A renormalized lower bound for the XZ chain with off-diagonal exchange in a field

Each site n ∈ ℤ has a spin ½, with Pauli matrices Xₙ, Yₙ, Zₙ, and

H = Σₙ [−XₙXₙ₊₁ + 0.5 (XₙZₙ₊₁ + ZₙXₙ₊₁) + ZₙZₙ₊₁ − 0.25 Zₙ].

Bound the ground-state energy per site, e, by consistent marginals that a matrix-product tensor compresses.

Bounds are rounded outwards (lower ones down, upper ones up). Gaps come from the printed numbers.

Take the matrix-product state with A(↑) = [[7, −3], [3, −2]] and A(↓) = [[−5, −3], [3, 2]]. On the entries 11, 12, 22 of a symmetric M, its transfer map M → ΣAMAᵀ is [[74, −12, 18], [6, −42, 0], [18, 0, 8]], with leading eigenvalue 78.03. Contracting with the left and right fixed points [[0.796, −0.040], [−0.040, 0.204]] and [[0.796, 0.040], [0.040, 0.204]] (shown rounded) gives ⟨XₙXₙ₊₁⟩ = 0.7008, ⟨XₙZₙ₊₁⟩ = −0.2871, ⟨ZₙXₙ₊₁⟩ = −0.2871, ⟨ZₙZₙ₊₁⟩ = −0.4035 and ⟨Zₙ⟩ = 0.1957, so e ≤ −1.4403. Bond dimension χ = 48 gives e ≤ −1.46071. The best product state found has −1.18201, which puts the correlation energy at about 0.27870. Gaps to −1.46071, in brackets below, are fractions of that.

Minimizing the energy over density matrices of a window whose left and right marginals agree gives e ≥ −2.238 on 2 sites (279%), −1.591 on 3 (47%), −1.587 on 4 (45%), −1.502 on 5 (15%), −1.502 on 6 (15%) and −1.477 on 7 (5.8%), the last in 2 s.

Beyond six sites, keep only ω = (1⊗W⊗1)ρ(1⊗W⊗1)ᵀ, of side 4χ², where W sends the inner spins to the product of their matrices: ↑↑ → [[40, −15], [15, −5]], ↑↓ → [[−44, −27], [−21, −13]], ↓↑ → [[−44, 21], [27, −13]], ↓↓ → [[16, 9], [−9, −5]], and so on. If R and L multiply in one more spin's matrix on the right and on the left, the next length's ω′ ⪰ 0 has tr_right ω′ = (1⊗R)ω(1⊗R)ᵀ and tr_left ω′ = (L⊗1)ω(L⊗1)ᵀ. The true state meets all these conditions whatever the tensor, so each entry below is a lower bound on e. A column ends when it stalls, closes the gap or grows costly.

sites | side of ρ | the tensor above | a χ = 3 tensor with energy −1.4572 | a χ = 4 tensor with energy −1.45990
8 | 256 | −1.477 (5.8%), 0.1 s | −1.477 (5.8%), 0.3 s | −1.477 (5.8%), 2 s
12 | 4096 | −1.4694 (3.1%), 0.2 s | −1.4645 (1.4%), 1 s | −1.4639 (1.1%), 9 s
16 | 65536 | −1.4686 (2.8%), 0.3 s | −1.4628 (0.75%), 1 s | −1.46171 (0.36%), 16 s
24 | 2²⁴ | −1.4685 (2.8%), 0.5 s | −1.4624 (0.61%), 3 s | −1.46112 (0.15%), 32 s
32 | 2³² | not run | −1.4624 (0.61%), 4 s | not run

Compression leaves a gap of 0.00041 at best in this table, 40 times smaller than the 0.01629 of seven full sites. A random χ = 2 tensor gives −1.478 (6.2%) on 12 sites. Altogether −1.46112 ≤ e ≤ −1.46071. The lower bound comes from the table's entry for 24 sites and χ = 4, and the upper from the state with χ = 48, by separate certificates that are not printed.

uncertified mean | optimum on 24 sites, χ = 4 | a trial state of large χ
XₙXₙ₊₁ | 0.6466 | 0.6492
XₙZₙ₊₁ | −0.3151 | −0.3155
ZₙXₙ₊₁ | −0.3151 | −0.3155
ZₙZₙ₊₁ | −0.4545 | −0.4504
Zₙ | 0.1796 | 0.1828